Raising a lower bound a few operators at a time: 8 electrons in 6 orbitals of triazene with its N1–N2 bond stretched to 1.95 Å

Triazene (H₃N₃, SMILES NN=N, with its heavy atoms numbered from the left), with its N1–N2 bond stretched from 1.32 to 1.95 Å. Bond lengths in Å: N1–H4 1.02. We keep 8 electrons in 6 localized RHF/6-31G* orbitals, and freeze the other 16. Filled in the mean field: 1 = sp(N2), 2 = σ(N1–N2), 3 = σ(N1–H4), 4 = p(N1). Empty: 5 = σ*(N1–N2), 6 = σ*(N1–H4).

Let a_p and b_p remove an up and a down electron from orbital p, and E_pq = a_p†a_q + b_p†b_q. Then H = Σ h_pq E_pq + ½ Σ (pq|rs) (E_pq E_rs − δ_qr E_ps) is defined by these rounded integrals, with h_pq = h_qp and (pq|rs) = (qp|rs) = (rs|pq). Any others are set to zero. That can drop small repulsion integrals, apart from their mean field, which we add to h. With that and the rounding, this H is only a model of the active space. Energies are in millihartree.
h11 = −3314, h22 = −3591, h33 = −3883, h44 = −3445, h55 = −3191, h66 = −2736, h12 = −209, h13 = 19, h15 = 186, h16 = 5, h23 = −161, h25 = −281, h26 = 68, h35 = −75, h36 = −516, h56 = 35
(11|11) = 799, (11|22) = 429, (11|33) = 219, (11|44) = 254, (11|55) = 525, (11|66) = 212, (22|22) = 545, (22|33) = 422, (22|44) = 460, (22|55) = 521, (22|66) = 393, (33|33) = 760, (33|44) = 552, (33|55) = 377, (33|66) = 674, (44|44) = 630, (44|55) = 411, (44|66) = 504, (55|55) = 566, (55|66) = 354, (66|66) = 665
(12|12) = 34, (15|15) = 59, (16|16) = 2, (23|23) = 30, (24|24) = 29, (25|25) = 177, (26|26) = 23, (34|34) = 57, (35|35) = 23, (36|36) = 161, (45|45) = 18, (46|46) = 24, (56|56) = 18
(11|12) = −7, (11|13) = −4, (11|15) = 8, (11|16) = 24, (11|23) = 11, (11|25) = −167, (11|26) = −27, (11|35) = 21, (11|36) = 27, (11|56) = 11, (22|12) = 35, (22|13) = −5, (22|15) = −43, (22|23) = 40, (22|25) = 33, (22|26) = −20, (22|35) = 30, (22|36) = 84, (22|56) = −10, (33|12) = 10, (33|15) = −27, (33|16) = −11, (33|23) = −9, (33|25) = 143, (33|26) = 30, (33|35) = −13, (33|36) = 66, (33|56) = −11, (44|12) = 17, (44|13) = −4, (44|15) = −30, (44|16) = −7, (44|23) = 22, (44|25) = 149, (44|26) = −13, (44|35) = 6, (44|36) = 130, (44|56) = −30, (55|12) = 22, (55|13) = −4, (55|15) = −28, (55|16) = 8, (55|23) = 28, (55|25) = −39, (55|26) = −24, (55|35) = 25, (55|36) = 81, (55|56) = −6, (66|12) = 9, (66|13) = 2, (66|15) = −24, (66|16) = −11, (66|23) = −18, (66|25) = 131, (66|26) = 27, (66|35) = −16, (66|36) = 18, (66|56) = −15
(12|13) = −2, (12|15) = −43, (12|16) = −4, (12|23) = 3, (12|25) = −3, (12|26) = −3, (12|35) = 2, (12|36) = 3, (12|56) = −2, (13|15) = 3, (13|23) = −2, (13|35) = −2, (13|36) = −4, (15|16) = 5, (15|23) = −4, (15|25) = −3, (15|35) = −3, (15|36) = −7, (15|56) = 3, (16|25) = −10, (16|26) = −2, (16|36) = 2, (23|25) = 13, (23|26) = 4, (23|35) = 25, (23|36) = 26, (23|56) = 9, (24|34) = 19, (24|45) = 21, (24|46) = 6, (25|26) = 2, (25|35) = 2, (25|36) = 51, (25|56) = −21, (26|35) = 7, (26|36) = −26, (26|56) = 16, (34|45) = 11, (34|46) = 30, (35|36) = 10, (35|56) = 12, (36|56) = −20, (45|46) = 3

E₀ is the lowest energy of this finite-basis H for 8 electrons with total spin 0. ⟨H⟩ is linear in the moments γ_pq = ⟨E_pq⟩ and Γ(pq|rs) = ⟨E_pq E_rs⟩ − δ_qr γ_ps, the spin-free one- and two-electron reduced density matrices (RDMs). As H is real, we can take the state to be real, with γ_pq = γ_qp and Γ(pq|rs) = Γ(rs|pq) = Γ(qp|sr). Minimizing ⟨H⟩ over all values of the moments that meet a chosen set of necessary conditions is a semidefinite program, and gives a lower bound (the variational 2-RDM method, or bootstrap).

Our operators are the excitations E_pq, the triplet excitations M_pq = √6 b_p†a_q, the singlet pairs S_pq = b_q a_p + b_p a_q, the triplet pairs T_pq = √6 a_q a_p, the hole pairs S† and T†, and c_p = √2 a_p and c†. The square roots only clear fractions. Averaging a state over all directions of its spin leaves γ and Γ unchanged, so we always do so, for trial states too. Then γ and Γ determine the averages of our operators' products. Normal ordering gives
⟨E_pq†E_rs⟩ = δ_pr γ_qs + Γ(qp|rs)
⟨M_pq†M_rs⟩ = 3δ_pr γ_qs − Γ(qp|rs) − 2Γ(qs|rp)
⟨S_pq†S_rs⟩ = Γ(pr|qs) + Γ(ps|qr)
⟨T_pq†T_rs⟩ = Γ(pr|qs) − Γ(ps|qr)
For holes, add 2δ_pq w_rs + 2δ_rs w_pq − δ_ps w_rq − δ_rq w_ps to each Γ(pq|rs), where w = δ − γ.

The N-representability conditions that we impose are:
- Sum rules, two for the number of electrons and one for the total spin: Σ γ_pp = 8, Σ_r Γ(pq|rr) = 7γ_pq and Σ_r Γ(pr|rq) = −2γ_pq.
- Box bounds: 0 ≤ γ_pp ≤ 2, 0 ≤ Γ(pp|qq) ≤ 4, and any other γ is within ±1 and Γ within ±2.
- ⟨A†A⟩ ≥ 0 for each single operator A above.
- The square O†O has ⟨O†O⟩ ≥ 0 for every real combination O of the operators in a chosen basis, so that their moment matrix ⟨A†B⟩ is positive semidefinite. It has a block for each type of operator, and the constant 1 counts as type E. Complete blocks give the P (S, T), Q (S†, T†) and G (E, M) conditions.

This H is small enough to diagonalize, so we do that first. To make a trial state, we take the main kets of the exact lowest state, and optimize and round their amplitudes. This trial state, which we don't normalize, gives an upper bound. In its kets, pq creates the singlet pair a_p†b_q† + a_q†b_p†, and pp creates a_p†b_p†.
ψ = 500|11 22 33 44⟩ − 108|11 33 44 55⟩ − 41|11 22 44 66⟩ − 21|22 33 44 55⟩ − 18|12 33 44 55⟩ − 11|11 25 33 44⟩ + 10|11 44 55 66⟩ − 9|11 23 44 66⟩ − 8|11 22 33 55⟩ − 8|11 25 36 44⟩ − 7|11 22 33 66⟩ − 5|11 33 44 56⟩ − 5|11 33 44 66⟩ − 4|11 22 44 55⟩ − 4|11 22 44 56⟩ − 4|11 23 44 55⟩ − 4|11 26 33 44⟩ + 4|16 25 33 44⟩ + 3|11 23 44 56⟩ − 3|15 22 33 44⟩ + 2|11 26 44 55⟩ + 2|11 35 44 66⟩ + 2|12 44 55 66⟩ + 2|15 22 36 44⟩ + 2|15 26 33 44⟩ − 2|22 33 44 56⟩ + 2|22 44 55 66⟩
Its energy is U ≈ −16748.406, and its correlation energy, counted from its first ket, is 60. The orbitals hold 1.99, 1.90, 1.98, 2.00, 0.10 and 0.02 electrons, each rounded separately. By the gap we mean U minus the lower bound, and by a gain or loss a rise or fall of the lower bound. We also solve with complete blocks beforehand, and use that bound and E₀ to judge our progress and decide when to stop.

We start with the operators that come nearest to annihilating ψ, those whose ⟨A†A⟩ in ψ is under 0.1 times its average over all states with this number and spin:
Block E: E12, E13, E14, E15, E16, E26, E31, E32, E34, E35, E36, E41, E42, E43, E45, E46, E55, E56, E66
Block M: all but M21, M23, M24, M25, M51, M52, M53, M54, M61, M62, M63, M64 and M65
Block S: S15, S16, S25, S26, S36, S46, S56, S66
Block S†: all but S22†, S26†, S55†, S56† and S66†
Block T: T16, T25, T26, T36, T46, T56
Block T†: all but T26†, T35† and T56†
Block c: c5, c6
Block c†: c1†, c3†, c4†
The bound is then −19382.

At each step we look for single operators or small groups that would rule out the current minimizer, and shortlist them, mainly by cheap estimates that use ψ. We try each candidate by solving again, and keep the one that raises the bound most per operator. Those that we show or work through are picked afterwards: the winner, and a sample that favours large gains and violations. Choices are made before rounding, and ties or very near ties are broken arbitrarily. Gains, losses and computed bounds follow from the rounded gaps, so a very small gain or loss shows as zero. Moments, matrix entries, weights and other diagnostics are each rounded from unrounded values, so they can disagree in the last digits, or show as zero when small. Numbers are computed in floating point unless they are called proved. Proved bounds are rounded outwards, and the windows between them come from the printed numbers, as do percentages. By the minimizer we mean the optimal moments, taken near their analytic centre if they aren't unique.

The dual solution is a certificate: it writes ⟨H⟩ as the bound plus nonnegative terms, such as weighted squares. A term's slack is its value in ψ, so the slacks add up to the gap and show where the bound, or ψ, falls short. In a tight certificate, an operator's square can therefore have a large weight only if the operator nearly annihilates ψ. A certificate's split into squares isn't unique, so squares that we quote in different places can come from different splits. In tables, O combines the new operators, and perhaps some already in the basis, so that its square has a negative average at the minimizer.

Step 1. The gap is 2634. We try 31 candidates, and show 7.
Slack in each block or other part of the certificate, leaving out any that rounds to zero: box bounds 2582, single operators 31, E 8, M 5, S 2, S† 6.
Terms with most slack, taking at most one from each block: 161(2 + Γ(36|36)) has 296; 144(2 − Γ(25|55)) has 287.
The off-diagonal moments that lower the minimizer's energy most, relative to ψ, are γ36 = 1 (0.00 in ψ; coefficient −1032 in ⟨H⟩, counting every term with this moment), Γ(11|25) = 2 (−0.07 in ψ; coefficient −334 in ⟨H⟩) and γ25 = 1 (−0.03 in ψ; coefficient −562 in ⟨H⟩).
add | O | ⟨O†O⟩ | in ψ | gain
E23, E52, E63 | E36 + 0.8 E23 + 0.8 E52 + 0.6 E63 | −11 | 1.7 | 1270
E25 | E12 − E25 | −4.0 | 0.11 | 672
E25, E52, E63 | E25 + E36 + 0.8 E52 + 0.8 E63 | −17 | 1.5 | 1847
M25 | M12 + M25 | −12 | 0.3 | 522
M63 | M16 − M26 − M63 | −18 | 5.8 | 624
S23 | S56 + 0.8 S23 | −5.1 | 1.1 | 164
S22† | S22† + 0.7 S11† + 0.7 S13† | −11 | 0.2 | 550
We keep E25, which moves an electron from σ*(N1–N2) to σ(N1–N2). The new certificate has E25 in the square of E25 − 0.4 E55 + 0.31 E15 + 0.29 E36 + …, with weight 179, and its cross terms with E25 supply all of the coefficient 102 of Γ(25|63) in ⟨H⟩.

Step 2. The gap is 1962. We try 30 candidates, and show 10.
(a) The minimizer has Γ(24|24) = −2 (0.01 in ψ; coefficient 29 in ⟨H⟩), γ22 = 2, γ44 = 2, Γ(22|44) = 4 and Γ(24|42) = −2. For O = M24 − M42,
⟨O†O⟩ = [3γ44 − 2Γ(22|44) − Γ(24|42)] + [3γ22 − 2Γ(22|44) − Γ(24|42)] + 6Γ(24|24) = 0.00 + 0.00 − 12.00 = −12.00, against 0.3 in ψ.
Adding M24 would constrain Γ(24|24) and Γ(24|64), whose box-bound terms have slack 58 + 24 = 82. It gains 82.
(b) The minimizer has Γ(12|36) = −2 (0.00 in ψ; coefficient 6 in ⟨H⟩) and Γ(15|36) = 2 (0.02 in ψ; coefficient −14 in ⟨H⟩). For A = E12, B = E15 and C = E63,
⟨A†A⟩ = γ22 + Γ(12|21) = 0
⟨A†B⟩ = γ25 + Γ(12|51) = 0, ⟨B†B⟩ = γ55 + Γ(15|51) = 0
⟨A†C⟩ = Γ(12|36) = −2, ⟨B†C⟩ = Γ(15|36) = 2, ⟨C†C⟩ = γ33 + Γ(36|63) = 2
So O = A − B + C has ⟨O†O⟩ = −6.0, against 2.0 in ψ.
Adding E63 would constrain Γ(36|36), Γ(25|36), Γ(23|63), Γ(26|36) and 5 more, whose box-bound terms have slack 296 + 197 + 104 + 102 + 167 = 866. It gains 844.
(c) The minimizer has Γ(23|63) = −2 (0.00 in ψ; coefficient 52 in ⟨H⟩), Γ(35|36) = −2 (−0.01 in ψ; coefficient 20 in ⟨H⟩), Γ(22|66) = 0, Γ(25|66) = 0, Γ(26|62) = 0, Γ(26|65) = 0, Γ(33|33) = 2, Γ(55|66) = 0 and Γ(56|65) = 0. For O = S26 + S33 + S56,
⟨O†O⟩ = [Γ(22|66) + Γ(26|62)] + 2Γ(33|33) + [Γ(55|66) + Γ(56|65)] + 4Γ(23|63) + 2[Γ(25|66) + Γ(26|65)] + 4Γ(35|36) = 0.00 + 4.00 + 0.00 − 8.00 + 0.00 − 8.00 = −12.00, against 3.9 in ψ.
Adding S33 would constrain Γ(36|36), Γ(23|63) and Γ(35|36), whose box-bound terms have slack 296 + 104 + 40 = 440. It gains 430.
Gains from other candidates: E51 → 166; E53 → 140; E65 → 152; M61 → 79; M63 → 614; S22†, S55† and S66† → 1360; S56† → 136.
We keep E63, which moves an electron from σ(N1–H4) to σ*(N1–H4).

Step 3. The gap is 1118. We try 33 candidates, and show 12.
Slack by part: box bounds 1037, single operators 7, E 62, M 5, S 1, S† 5, T† 1.
Terms with most slack: 177(2 + Γ(25|25)) has 282; 59(2 + Γ(15|15)) has 113; 34(2 + Γ(12|12)) has 69.
(a) The minimizer has Γ(25|26) = −2 (−0.02 in ψ; coefficient 4 in ⟨H⟩), Γ(16|25) = 2 (0.02 in ψ; coefficient −20 in ⟨H⟩), γ22 = 1.86, γ66 = 0.08, Γ(16|61) = −0.07, Γ(16|62) = 0.00, Γ(25|52) = −0.19 and Γ(26|62) = −0.05. For O = E52 − 0.9 E16 + 0.9 E26,
⟨O†O⟩ = [γ22 + Γ(25|52)] + 0.81[γ66 + Γ(16|61)] + 0.81[γ66 + Γ(26|62)] − 1.8Γ(16|25) + 1.8Γ(25|26) − 1.62Γ(16|62) = 1.67 + 0.01 + 0.02 − 3.60 − 3.60 + 0.00 = −5.50, against 1.8 in ψ.
Adding E52 would constrain Γ(25|25), Γ(16|25), Γ(15|25), Γ(25|35) and Γ(25|26), whose box-bound terms have slack 282 + 40 + 12 + 8 + 8 = 350. It gains 331.
(b) The minimizer has Γ(24|64) = −2 (0.00 in ψ; coefficient 12 in ⟨H⟩), γ44 = 1.92, Γ(22|44) = 3.60, Γ(24|42) = −1.77, Γ(44|66) = 0.11 and Γ(46|64) = −0.08. For O = M24 − M46,
⟨O†O⟩ = [3γ44 − 2Γ(22|44) − Γ(24|42)] + [3γ66 − 2Γ(44|66) − Γ(46|64)] + 6Γ(24|64) = 0.33 + 0.10 − 12.00 = −11.57, against 0.3 in ψ.
Adding M24 would constrain Γ(24|24) and Γ(24|64), whose box-bound terms have slack 58 + 24 = 82. It gains 83.
(c) The minimizer has Γ(12|16) = 2 (0.00 in ψ; coefficient −8 in ⟨H⟩), γ11 = 1.85, Γ(11|22) = 3.50, Γ(11|66) = 0.11 and Γ(12|21) = −1.65. For O = M16 + M21,
⟨O†O⟩ = [3γ66 − 2Γ(11|66) − Γ(16|61)] + [3γ11 − 2Γ(11|22) − Γ(12|21)] − 6Γ(12|16) = 0.09 + 0.20 − 12.00 = −11.71, against 0.3 in ψ.
Adding M21 would constrain Γ(12|12), Γ(12|16) and Γ(12|32), whose box-bound terms have slack 69 + 16 + 12 = 97. It gains 99.
Gains from other candidates: E21 → 100; E51 → 125; M25 → 42; M52 → 56; S22, S44 and S55 → 461; S22† → 207; S22†, S55† and S56† → 798; S22†, S55† and S66† → 863; S55† → 231.
We keep E52, which moves an electron from σ(N1–N2) to σ*(N1–N2). To see why E25 and E52 go together, note that E25|11 33 44 55⟩ = E52|11 22 33 44⟩. These kets have amplitudes −108 and 500 in ψ, so they cancel in E25 + 0.22 E52. Its square averages to 0.0080 in ψ, against 0.10 for E25 alone. The new certificate has E52 in the square of E25 + 0.45 E52 + 0.32 E36 + 0.19 E66 + …, with weight 196, and its cross terms with E52 supply all of the coefficient 177 of Γ(25|25) in ⟨H⟩.

Step 4. The gap is 787. We try 30 candidates, and show 14.
Slack by part: box bounds 711, single operators 8, E 58, M 3, S 1, S† 5, T† 1.
Terms with most slack: 59(2 + Γ(15|15)) has 113; 34(2 + Γ(12|12)) has 69; 30(2 + Γ(23|23)) has 60.
(a) The minimizer has Γ(12|16) = 2 (0.00 in ψ; coefficient −8 in ⟨H⟩), γ11 = 1.90, γ66 = 0.11, Γ(11|22) = 3.32, Γ(11|66) = 0.19, Γ(12|21) = −1.62 and Γ(16|61) = −0.10. For O = M16 + 0.9 M21,
⟨O†O⟩ = [3γ66 − 2Γ(11|66) − Γ(16|61)] + 0.81[3γ11 − 2Γ(11|22) − Γ(12|21)] − 5.4Γ(12|16) = 0.05 + 0.55 − 10.80 = −10.20, against 0.2 in ψ.
Adding M21 would constrain Γ(12|12), Γ(12|16) and Γ(12|32), whose box-bound terms have slack 69 + 16 + 12 = 97. It gains 96.
(b) The minimizer has Γ(45|45) = −2 (−0.03 in ψ; coefficient 18 in ⟨H⟩), Γ(15|15) = −2 (−0.08 in ψ; coefficient 59 in ⟨H⟩), γ44 = 1.95, γ55 = 0.38, Γ(11|11) = 1.81, Γ(14|14) = 0.00, Γ(44|44) = 1.90 and Γ(55|55) = 0.09. For O = S55† + 0.9 S11† + 0.9 S44†,
⟨O†O⟩ = [4 − 4γ55 + 2Γ(55|55)] + 0.81[4 − 4γ11 + 2Γ(11|11)] + 0.81[4 − 4γ44 + 2Γ(44|44)] + 3.6Γ(15|15) + 3.6Γ(45|45) + 3.24Γ(14|14) = 2.66 + 0.02 + 0.00 − 7.20 − 7.20 + 0.00 = −11.72, against 3.4 in ψ.
Adding S55† would constrain Γ(15|15), Γ(35|35), Γ(45|45) and Γ(15|35), whose box-bound terms have slack 113 + 46 + 35 + 12 = 206. It gains 231.
(c) The minimizer has Γ(12|12) = −2 (0.02 in ψ; coefficient 34 in ⟨H⟩), γ22 = 1.74 and Γ(22|22) = 1.48. For O = S11† + S22†,
⟨O†O⟩ = [4 − 4γ11 + 2Γ(11|11)] + [4 − 4γ22 + 2Γ(22|22)] + 4Γ(12|12) = 0.02 + 0.00 − 8.00 = −7.98, against 0.25 in ψ.
Adding S22† would constrain Γ(12|12), Γ(23|23), Γ(24|24) and Γ(12|32), whose box-bound terms have slack 69 + 60 + 58 + 12 = 199. It gains 233.
Gains from other candidates: E23 → 108; M21, M51 and M61 → 273; M24 → 81; M51 → 128; M61 → 43; S22 → 68; S44 and S55 → 166; S55 → 53; S22†, S55† and S66† → 613; S56† → 59; S66† → 79.
We keep S22†, which puts a singlet pair into σ(N1–N2). The new certificate has S22† in the square of S22† + 0.41 S25† + 0.41 S12† + 0.34 S23† + …, with weight 82, and its cross terms with S22† supply −135 of the coefficient −562 of γ25 in ⟨H⟩.

Step 5. The gap is 554. We try 30 candidates, and show 11.
Terms with most slack: 59(2 + Γ(15|15)) has 113; 24(2 + Γ(46|46)) has 47; 23(2 + Γ(35|35)) has 46.
Off the diagonal, the energy is lowered most by Γ(25|44) = −0.94 (−0.07 in ψ; coefficient 298 in ⟨H⟩), Γ(25|33) = −0.95 (−0.07 in ψ; coefficient 286 in ⟨H⟩), Γ(15|15) = −2 (−0.08 in ψ; coefficient 59 in ⟨H⟩) and Γ(36|44) = −0.28 (0.00 in ψ; coefficient 260 in ⟨H⟩).
The minimizer has Γ(12|16) = 2 (0.00 in ψ; coefficient −8 in ⟨H⟩), γ11 = 1.98, γ22 = 1.82, γ66 = 0.09, Γ(11|11) = 1.96, Γ(22|66) = 0.12 and Γ(26|62) = −0.04. For O = S11† − S26†,
⟨O†O⟩ = [4 − 4γ11 + 2Γ(11|11)] + [2 − γ22 − γ66 + Γ(22|66) + Γ(26|62)] − 4Γ(12|16) = 0.00 + 0.17 − 8.00 = −7.83, against 0.10 in ψ.
Adding S26† would constrain Γ(23|65), Γ(24|64) and Γ(12|16), whose box-bound terms have slack 36 + 24 + 16 = 76. It gains 77.
Other candidates:
add | O | ⟨O†O⟩ | in ψ | gain
E51 | E15 + E16 + E51 | −6.2 | 1.7 | 138
E65 | E32 + E65 | −3.7 | 0.09 | 76
M51 | M16 − M35 − M51 | −19 | 5.7 | 137
M61 | M12 − M16 + M61 | −18 | 5.9 | 45
M62 | M16 + 0.7 M62 | −5.8 | 2.8 | 75
M65 | M56 − M65 | −12 | 0.4 | 67
S44 | S26 + S44 + S66 | −12 | 3.9 | 79
S44, S55 | S55 + S66 + 0.7 S44 | −17 | 2.1 | 152
S55† | S55† + 0.9 S33† + 0.9 S44† | −11 | 3.7 | 239
S55†, S66† | S11† + 0.8 S55† + 0.7 S66† | −13 | 4.1 | 380
We keep S55†, which puts a singlet pair into σ*(N1–N2). Note that S22†|11 33 44 55⟩ = S55†|11 22 33 44⟩. These kets have amplitudes −108 and 500 in ψ, so they cancel in S22† + 0.22 S55†. Its square averages to 0.0015 in ψ, against 0.18 for S22† alone. The new certificate has S55† in the square of S22† + 0.52 S11† + 0.3 S55† − 0.22 S25† + …, with weight 97, and its cross terms with S55† supply all of the coefficient 59 of Γ(15|15) in ⟨H⟩.

Step 6. The gap is 315. We try 26 candidates, and show 8.
Terms with most slack: 24(2 + Γ(46|46)) has 47; 23(2 + Γ(26|26)) has 46.
(a) The minimizer has Γ(24|64) = −2 (0.00 in ψ; coefficient 12 in ⟨H⟩), γ22 = 1.88, γ44 = 1.99, γ66 = 0.06, Γ(22|66) = 0.07, Γ(26|62) = −0.03 and Γ(44|44) = 1.99. For O = S26† + S44†,
⟨O†O⟩ = [2 − γ22 − γ66 + Γ(22|66) + Γ(26|62)] + [4 − 4γ44 + 2Γ(44|44)] + 4Γ(24|64) = 0.10 + 0.02 − 8.00 = −7.88, against 0.09 in ψ.
Adding S26† would constrain Γ(23|65), Γ(24|64) and Γ(12|16), whose box-bound terms have slack 36 + 24 + 16 = 76. It gains 77.
(b) The minimizer has Γ(56|56) = −2 (0.01 in ψ; coefficient 18 in ⟨H⟩), γ55 = 0.13, Γ(55|66) = 0.09 and Γ(56|65) = −0.01. For O = M56 − M65,
⟨O†O⟩ = [3γ66 − 2Γ(55|66) − Γ(56|65)] + [3γ55 − 2Γ(55|66) − Γ(56|65)] + 6Γ(56|56) = 0.01 + 0.22 − 12.00 = −11.77, against 0.4 in ψ.
Adding M65 would constrain Γ(56|56) and Γ(23|65), whose box-bound terms have slack 36 + 36 = 72. It gains 69.
(c) The minimizer has Γ(16|26) = 2 (0.00 in ψ; coefficient −4 in ⟨H⟩) and Γ(46|46) = −2 (−0.03 in ψ; coefficient 24 in ⟨H⟩). For A = S12†, B = S44† and C = S66†,
⟨A†A⟩ = 2 − γ11 − γ22 + Γ(11|22) + Γ(12|21) = 0.01
⟨A†B⟩ = 2Γ(14|24) = −0.01, ⟨B†B⟩ = 4 − 4γ44 + 2Γ(44|44) = 0.01
⟨A†C⟩ = 2Γ(16|26) = 4, ⟨B†C⟩ = 2Γ(46|46) = −4, ⟨C†C⟩ = 4 − 4γ66 + 2Γ(66|66) = 3.76
So O = A − B − C has ⟨O†O⟩ = −12, against 3.9 in ψ.
Adding S66† would constrain Γ(46|46), Γ(26|26), Γ(56|56), Γ(16|26) and Γ(16|16), whose box-bound terms have slack 47 + 46 + 36 + 8 + 4 = 141. It gains 141.
Gains from other candidates: E65 → 74; M64 → 80; S35 → 36; S44 → 80; S55 → 36.
We keep S66†, which puts a singlet pair into σ*(N1–H4).

Step 7. The gap is 173.7. We try 25 candidates, and show 9.
Slack by part: box bounds 136, E 12, M 4, S 1, S† 20, T† 1.
Terms with most slack: 18(2 + Γ(23|65)) has 36; 14(2 + Γ(26|35)) has 28; 12(2 + Γ(24|64)) has 24.
(a) The minimizer has Γ(56|56) = −1.86 (0.01 in ψ; coefficient 18 in ⟨H⟩), Γ(55|55) = 0.07 and Γ(66|66) = 0.01. For O = S55 + S66,
⟨O†O⟩ = 2Γ(55|55) + 2Γ(66|66) + 4Γ(56|56) = 0.14 + 0.02 − 7.44 = −7.28, against 0.25 in ψ.
Adding S55 gains 15.0.
(b) The minimizer has Γ(24|64) = −2 (0.00 in ψ; coefficient 12 in ⟨H⟩), γ22 = 1.92, γ44 = 2.00, γ66 = 0.04, Γ(22|66) = 0.06, Γ(26|62) = −0.02 and Γ(44|44) = 2.00. For O = S26† + S44†,
⟨O†O⟩ = [2 − γ22 − γ66 + Γ(22|66) + Γ(26|62)] + [4 − 4γ44 + 2Γ(44|44)] + 4Γ(24|64) = 0.08 + 0.00 − 8.00 = −7.92, against 0.09 in ψ.
Adding S26† would constrain Γ(23|65), Γ(24|64) and Γ(12|16), whose box-bound terms have slack 36 + 24 + 16 = 76. It gains 78.8.
(c) The minimizer has Γ(23|65) = −2 (−0.02 in ψ; coefficient 18 in ⟨H⟩), γ55 = 0.09, Γ(22|55) = 0.02, Γ(25|52) = −0.01, Γ(25|63) = 0.04, Γ(33|66) = 0.01 and Γ(36|63) = 0.00. For O = M25 − M36,
⟨O†O⟩ = [3γ55 − 2Γ(22|55) − Γ(25|52)] + [3γ66 − 2Γ(33|66) − Γ(36|63)] + 2[2Γ(23|65) + Γ(25|63)] = 0.24 + 0.10 − 7.92 = −7.58, against 0.30 in ψ.
Adding M25 would constrain Γ(23|65), whose box-bound term has slack 36. It gains 35.6.
Gains from other candidates: E23 → 39.7; E65 → 50.6; M61 → 36.3; M64 → 34.9; S23 → 26.4; S44 → 34.2.
We keep S26†, which puts a singlet pair into σ(N1–N2) and σ*(N1–H4).

Step 8. The gap is 94.9. We try 27 candidates, and show 6.
Off the diagonal, the energy is lowered most by Γ(56|56) = −1.84 (0.01 in ψ; coefficient 18 in ⟨H⟩), Γ(26|35) = −2 (0.02 in ψ; coefficient 14 in ⟨H⟩), Γ(11|25) = 0.01 (−0.07 in ψ; coefficient −334 in ⟨H⟩) and γ25 = 0.00 (−0.03 in ψ; coefficient −562 in ⟨H⟩).
add | O | ⟨O†O⟩ | in ψ | gain
E62 | E35 + 0.6 E62 | −1.7 | 0.70 | 32.1
M52 | M36 − 0.5 M52 | −2.6 | 1.4 | 25.4
M65 | M56 − M65 | −11 | 0.4 | 14.2
S23 | S56 + 0.7 S23 | −2.0 | 0.86 | 27.1
S55 | S55 + S66 | −7.2 | 0.25 | 14.2
S56† | S44† + 0.8 S56† | −5.2 | 1.2 | 63.0
We keep S56†, which puts a singlet pair into σ*(N1–N2) and σ*(N1–H4).

Step 9. The gap is 31.9. We try 28 candidates, and show 5.
Slack by part: E 5.8, M 3.6, S 1.1, S† 20.7, T† 0.7.
add | O | ⟨O†O⟩ | in ψ | gain
E65 | E56 + E65 | −3.6 | 0.13 | 16.9
M62 | M26 + 0.2 M62 | −0.17 | 0.26 | 5.9
M65 | M56 − M65 | −11 | 0.4 | 15.5
S22 | S66 − 0.2 S22 | −0.11 | 0.20 | 4.0
S55 | S55 + S66 | −7.4 | 0.25 | 15.2
We keep E65, which moves an electron from σ*(N1–N2) to σ*(N1–H4).

Step 10. The gap is 14.96. We try 29 candidates, and show 9.
Off the diagonal, the energy is lowered most by γ36 = 0.014 (0.001 in ψ; coefficient −1032 in ⟨H⟩), Γ(36|36) = −0.23 (−0.16 in ψ; coefficient 161 in ⟨H⟩) and Γ(25|36) = −0.15 (−0.07 in ψ; coefficient 102 in ⟨H⟩).
add | O | ⟨O†O⟩ | in ψ | gain
E22, E33 | E66 − 0.8 E55 − 0.7 E22 + 0.7 E33 | −0.061 | 0.018 | 4.72
E22, E33, E62 | E66 − 0.8 E55 − 0.7 E22 + 0.7 E33 + 0.1 E62 | −0.064 | 0.032 | 6.08
E62 | E15 − 0.8 E35 + 0.7 E26 + 0.1 E62 − 0.1 E63 | −0.014 | 0.031 | 1.87
M63 | M36 + 0.6 M15 + 0.5 M22 − 0.4 M55 − 0.1 M63 | −0.024 | 0.015 | 0.51
M65 | M56 − 0.5 M32 − 0.4 M22 + 0.4 M33 − 0.3 M65 | −0.010 | 0.082 | 0.20
S22, S33, S55 | S66 + 0.8 S55 + 0.2 S22 + 0.1 S33 | −0.15 | 0.020 | 3.20
S33 | S66 + 0.1 S33 | −0.028 | 0.0050 | 1.73
S55 | S25 − 0.4 S55 + 0.3 S26 − 0.2 S15 | −0.0047 | 0.026 | 0.05
T56† | T25† + 0.9 T12† + 0.5 T23† + 0.1 T56† | −0.028 | 0.041 | 0.67
We keep E22 and E33. The sum E33 + E66 counts the electrons in σ(N1–H4) and σ*(N1–H4) together, and that number fluctuates much less than its parts: its variance is 0.0028 in ψ, against 0.030 for E33 alone. The new certificate has E33 in the square of E66 + 0.82 E25 − 0.81 E55 + 0.71 E33 + …, with weight 62.

Step 11. The gap is 10.24. We try 30 candidates, and show 11.
Slack by part: E 4.4, M 2.3, S† 3.4, T† 0.1.
Terms with most slack: the square of E36 + 0.72 E25 − 0.42 E26 + 0.26 E12 + … with weight 155 has 2.0; the square of S33† + 0.82 S22† − 0.76 S23† + 0.67 S44† + … with weight 57 has 1.5; the square of M56 − 0.63 M13 − 0.48 M33 + 0.34 M32 + … with weight 29 has 1.4.
(a) The minimizer has γ66 = 0.025 (0.018 in ψ) and γ55 = 0.118 (0.101 in ψ). For A = T36†, B = T35† and C = T16†,
⟨A†A⟩ = 6 − 3γ33 − 3γ66 + Γ(33|66) − Γ(36|63) = 0.0003
⟨A†B⟩ = −3γ56 + Γ(33|56) − Γ(35|63) = −0.0051, ⟨B†B⟩ = 6 − 3γ33 − 3γ55 + Γ(33|55) − Γ(35|53) = 0.033
⟨A†C⟩ = −3γ13 + Γ(13|66) − Γ(16|63) = 0.0020, ⟨B†C⟩ = Γ(13|65) − Γ(15|63) = 0.029, ⟨C†C⟩ = 6 − 3γ11 − 3γ66 + Γ(11|66) − Γ(16|61) = 0.040
So O = A + 0.4B − 0.3C has ⟨O†O⟩ = −0.0031, against 0.0054 in ψ.
Adding T35† gains 0.12.
(b) The minimizer has Γ(15|36) = 0.12 (0.02 in ψ; coefficient −14 in ⟨H⟩) and Γ(36|36) = −0.189 (−0.163 in ψ; coefficient 161 in ⟨H⟩). For A = E36, B = E63, C = E51 and D = E52,
⟨A†A⟩ = γ66 + Γ(36|63) = 0.0252
⟨A†B⟩ = Γ(36|36) = −0.189, ⟨B†B⟩ = γ33 + Γ(36|63) = 1.98
⟨A†C⟩ = Γ(15|36) = 0.119, ⟨B†C⟩ = Γ(15|63) = −0.02, ⟨C†C⟩ = γ11 + Γ(15|51) = 1.88
⟨A†D⟩ = Γ(25|36) = −0.112, ⟨B†D⟩ = Γ(25|63) = 0.03, ⟨C†D⟩ = γ12 + Γ(15|52) = 0.00, ⟨D†D⟩ = γ22 + Γ(25|52) = 1.88
So O = A + 0.1B − 0.06C + 0.06D has ⟨O†O⟩ = −0.0064, against 0.0077 in ψ.
Adding E51 gains 1.78.
Gains from other candidates: the constant → 0.33; E61 → 0.30; E62 → 1.36; E64 → 0.13; M21 → 0.45; M52 → 0.35; S22 and S33 → 0.39; S22, S33 and S55 → 0.82; T56† → 0.41.
We keep E51, which moves an electron from sp(N2) to σ*(N1–N2).

Step 12. The gap is 8.46. We try 29 candidates, and show 6.
Off the diagonal, the energy is lowered most by Γ(36|44) = −0.023 (0.002 in ψ; coefficient 260 in ⟨H⟩), γ26 = −0.06 (−0.01 in ψ; coefficient 136 in ⟨H⟩) and Γ(26|33) = −0.11 (−0.03 in ψ; coefficient 60 in ⟨H⟩).
add | O | ⟨O†O⟩ | in ψ | gain
E62 | E36 − 0.5 E26 − 0.2 E25 + 0.1 E63 − 0.06 E62 | −0.0048 | 0.0042 | 1.57
M21 | M22 − 0.4 M66 + 0.3 M15 + 0.3 M32 − 0.2 M21 | −0.0051 | 0.0084 | 0.28
M62 | M22 − 0.5 M66 + 0.4 M11 + 0.3 M32 − 0.05 M62 | −0.0079 | 0.021 | 0.39
S22, S33 | S66 + 0.4 S25 + 0.1 S33 + 0.05 S22 | −0.017 | 0.010 | 0.45
S22, S33, S55 | S66 + 0.7 S55 + 0.2 S22 + 0.1 S33 | −0.084 | 0.022 | 0.91
T26†, T35† | T36† + 0.5 T35† + 0.2 T26† | −0.010 | 0.010 | 0.76
We keep E62, which moves an electron from σ(N1–N2) to σ*(N1–H4).

Step 13. The gap is 6.89. We try 29 candidates, and show 10.
add | O | ⟨O†O⟩ | in ψ | gain
1 | E66 + 0.9 E33 − 0.4 E35 − 0.3 E22 − 0.3 E55 − 1.2 | −0.0020 | 0.0056 | 0.20
E11 | E66 + 0.9 E33 − 0.5 E11 − 0.5 E55 − 0.4 E22 | −0.0031 | 0.0072 | 0.50
E53 | E16 + 0.4 E15 + 0.4 E25 − 0.4 E26 − 0.4 E36 − 0.05 E53 | −0.0017 | 0.010 | 0.62
M23 | M56 − 0.4 M22 + 0.4 M33 + 0.2 M23 | −0.0054 | 0.046 | 0.24
M52 | M22 − 0.6 M56 + 0.5 M11 + 0.4 M32 − 0.4 M66 − 0.04 M52 | −0.0054 | 0.025 | 0.17
M65 | M56 + 0.3 M12 − 0.2 M65 | −0.010 | 0.064 | 0.24
S22, S33, S55 | S66 + 0.8 S55 + 0.2 S22 + 0.1 S33 | −0.11 | 0.020 | 0.78
S33 | S66 + 0.1 S33 | −0.0059 | 0.0050 | 0.16
S33, S44 | S66 + 0.1 S33 + 0.04 S44 | −0.011 | 0.0072 | 0.40
T56† | T36† − 0.8 T12† − 0.04 T56† | −0.0062 | 0.0090 | 0.28
We keep E53, which moves an electron from σ(N1–H4) to σ*(N1–N2).

Steps 14 and 15, showing only what we keep:
step | gap | add | O | ⟨O†O⟩ | in ψ | gain
14 | 6.27 | E11 | E66 + 0.9 E33 − 0.5 E55 − 0.45 E11 − 0.44 E22 | −0.0034 | 0.0065 | 0.53
15 | 5.74 | 1 | (no short one found with round coefficients and a sizeable violation) | – | – | 0.39

With 16 operators added, the bound is −16753.76 and the gap is 5.35. We stop here to keep the program small.

Gains from completing one block: E → 0.66; M → 1.67; S → 1.51; T → 0.00; T† → 0.48.
Completing every block, which gives all of P, Q and G, would leave a gap of 1.667. Adding the T1 and T2 conditions as well, ⟨O†O + OO†⟩ ≥ 0 for every cubic O, would leave 0.216.

To see which of the first 14 choices still matter, we take each out of the final basis in turn:
operators | gain when added | loss if removed now
E25 | 672 | 20.42
E63 | 844 | 23.75
E52 | 331 | 28.1
S22† | 233 | 222.0
S55† | 239 | 65.3
S66† | 141 | 64.2
S26† | 78.8 | 43.7
S56† | 63.0 | 13.77
E65 | 16.9 | 15.80
E22, E33 | 4.72 | 6.20
E51 | 1.78 | 1.65
E62 | 1.57 | 1.77
E53 | 0.62 | 0.69
E11 | 0.53 | 0.71

Call an orbital full if it holds over 1.5 electrons in ψ, empty if under 0.5, and otherwise half-full. This is what the bound loses when a whole class of operators is taken out of the basis, leaving aside the constant and any linear operators:
block | takes electrons from | puts them into | operators | loss
E | full | full | 12 | 20.24
E | empty | full | 8 | 261.7
E | full | empty | 5 | 263.4
E | empty | empty | 4 | 23.68
M | full | full | 13 | 2.48
M | empty | full | 7 | 0.09
M | empty | empty | 3 | 1.39
S | empty, full | – | 6 | 0.00
S | empty, empty | – | 2 | 0.00
S† | – | full, full | 10 | 480
S† | – | empty, full | 8 | 152.5
S† | – | empty, empty | 3 | 143.3
T | empty, full | – | 5 | 0.00
T | empty, empty | – | 1 | 0.00
T† | – | full, full | 6 | 1.05
T† | – | empty, full | 6 | 1.30

The sum-of-squares certificate for the conditions that we chose, rounded to rational numbers and verified in exact arithmetic, proves E₀ ≥ −16753.77. These are some of its main squares:
weight | operator | slack
411 | E36 − 0.21 E66 − 0.19 E33 + 0.75 + … | 0.4
225 | S11† − 0.12 S13† − 0.09 S25† + 0.06 S15† + … | 0.04
220 | E25 − 0.42 E55 − 0.36 E11 + 0.97 + … | 0.6
211 | S33† − 0.19 S23† + 0.1 S66† + 0.09 S36† + … | 0.2
86 | S22† + 0.36 S23† + 0.31 S25† + 0.2 S55† + … | 0.4
81 | E66 + 0.82 E33 − 0.56 E22 − 0.51 E55 + … | 0.3
The sum E33 + E66 counts the electrons in σ(N1–H4) and σ*(N1–H4) together, and that number fluctuates much less than its parts: its variance is 0.0028 in ψ, against 0.033 for E66 alone.

With the trial state, we have proved −16753.77 ≤ E₀ ≤ −16748.40, a window of 5.37, or 9.0% of ψ's correlation energy. Our earlier diagonalization gave E₀ ≈ −16748.62, so the lower bound is off by 5.15 and the upper by 0.22.